Free energy of the spin-½ XY ferromagnet in a field on the sodalite net at T = 5

The infinite sodalite net has sites A to F in each cell (x,y,z). The bonds are A–B, A–C, A–D(1,0,0), A–E(0,0,−1), B–C(0,1,0), B–D, B–F(0,0,−1), C–E, C–F(1,0,0), D–E(0,1,0), D–F, E–F and their translates, where a bare letter means cell 0. Each site has Pauli matrices X, Y, Z, and H is the sum of −XᵢXⱼ − YᵢYⱼ over bonds and −3 Zᵢ over sites. Bound f = −T ln tr e^(−H/T) per site.

Bounds are rounded outwards (lower ones down, upper ones up). Gaps and their scale Δ come from the printed numbers, and Δ is rounded up.

Cover the lattice with copies of a tile of N sites. The product of their Gibbs states gives Nf ≤ −T ln tr e^(−H_tile/T) + ⟨cut bonds⟩ (Gibbs–Bogoliubov). For a lower bound, put bonds related by H's symmetries in one class, and divide each coupling in the tile by the share of its class that the tiles keep. H is then the mean of that tiling's symmetric images, and as f is concave in H, Nf is at least the scaled tile's free energy.

The tile 1 = A, 2 = B, 3 = C, 4 = D, 5 = E, 6 = F has these levels, with Sᶻ = ΣZᵢ/2.
Sᶻ = 0: −8, −4 (×4), −2 (×4), 0 (×2), 2 (×4), 4 (×4), 8
Sᶻ = ±1: −4√3, −2√3 (×4), 0 (×5), 2√3 (×4), 4√3
Sᶻ = ±2: on ↑↑↑↑↑↓, ↑↑↑↑↓↑, ↑↑↑↓↑↑, ↑↑↓↑↑↑, ↑↓↑↑↑↑, ↓↑↑↑↑↑, [0, −2, −2, 0, 0, 0; −2, 0, 0, −2, 0, 0; −2, 0, 0, 0, −2, 0; 0, −2, 0, 0, 0, −2; 0, 0, −2, 0, 0, −2; 0, 0, 0, −2, −2, 0] gives −4, −2 (×2), 2 (×2), 4
Sᶻ = ±3: 0
These are without the field, which adds −6 Sᶻ.
The trace is e^(18/5) + e^(16/5) + 2e^(14/5) + e^(2.59) + 2e^(2) + … ≈ 210.6, and the cut bonds average zero, so f ≤ −4.4583. Scaling 1–2, 1–3, 2–4, 3–5, 4–6, 5–6 by 2 makes the trace e^(4) + e^(3.97) + e^(18/5) + 3e^(16/5) + 4e^(2.59) + … ≈ 349.0, so f ≥ −4.8793.

These are the bounds from the most compact tiles found, with times that leave out that search.
N | bonds kept | f ≥ | f ≤ | time
6 | 6 of 12 | −4.8793 | −4.4583 | 0.03 s
12 | 15 of 24 | −4.7800 | −4.4959 | 2 s

Now order the sites by z, then y, then x, then letter. Give each a shield, a few earlier sites, and let h be its bonds to earlier sites plus its field. By strong subadditivity, f is at least the mean over sites of ⟨h⟩ − T[S(site and shield) − S(shield)]. Each term alone is at least −T ln λmax(R), where R is e^(−h/T) traced over the site.
A has the earlier neighbour E(0,0,−1), and R has eigenvalues 2.440, 2.474. Its shield then grows by B(0,−1,0), F(0,0,−1), F(1,0,−1).
B has the earlier neighbours A, F(0,0,−1), and R has eigenvalues 2.371, 2.511, 2.579, 2.719. Its shield then grows by A(−1,0,0), E(0,1,−1).
C has the earlier neighbours A, B(0,−1,0), and R has eigenvalues 2.371, 2.511, 2.579, 2.719. Its shield then grows by D(0,−1,0), D(1,−1,0).
D has the earlier neighbours B, A(−1,0,0), and R has eigenvalues 2.371, 2.511, 2.579, 2.719. Its shield then grows by C(−1,0,0), C.
E has the earlier neighbours C, D(0,−1,0), and R has eigenvalues 2.371, 2.511, 2.579, 2.719. Its shield then grows by D, C(−1,0,0).
F has the earlier neighbours E, D, C(−1,0,0), and R has eigenvalues 2.440 (×2), 2.474 (×2), 2.585, 2.687, 2.976, 3.011. Its shield then grows by E(−1,0,0).
So −(5/6) ln(2.474 × 2.719 × 2.719 × 2.719 × 2.719 × 3.011) gives f ≥ −5.01. The Markov entropy decomposition instead minimizes that mean over density matrices that agree wherever their images under H's symmetries overlap, with shields grown to k sites. Its gap to the best tiling's f ≤ −4.4959 is given relative to Δ = 1.16, the most that the best lower bound lets f lie below −T ln 2.
k | unknown averages | f ≥ | gap/Δ | time
1 | 24 | −4.7478 | 22% | 0.5 s
2 | 30 | −4.6906 | 17% | 0.5 s
3 | 93 | −4.6299 | 12% | 1 s
4 | 413 | −4.6174 | 10% | 5 s

These are some uncertified averages in the density matrices that attain those bounds, with a dash where none of them holds the sites.
average | k = 1 | k = 2 | k = 4
⟨XX⟩ on A, B | 0.219 | 0.198 | 0.158
⟨Z⟩ on A | 0.456 | 0.466 | 0.478
⟨XX⟩ on A, B(0,−1,0) | 0.439 | 0.186 | 0.072
⟨XX⟩ on E(0,0,−1), B(0,−1,0) | – | 0.435 | 0.053
⟨XX⟩ on A, F(0,0,−1) | 0.441 | 0.439 | 0.075

With translations as the only lattice symmetry, k = 3 gives −4.6472. For comparison, the high-temperature series −T ln 2 − (13/2)T⁻¹ + (313/12)T⁻³ is no bound. It is set beside the bounds on f here.
T | k = 3 ≥ | tiles ≤ | series
20 | −14.186 | −14.148 | −14.185
10 | −7.563 | −7.489 | −7.555
5 | −4.630 | −4.495 | −4.557
5/2 | −3.601 | −3.393 | −2.664
5/4 | −3.351 | −3.088 | 7.288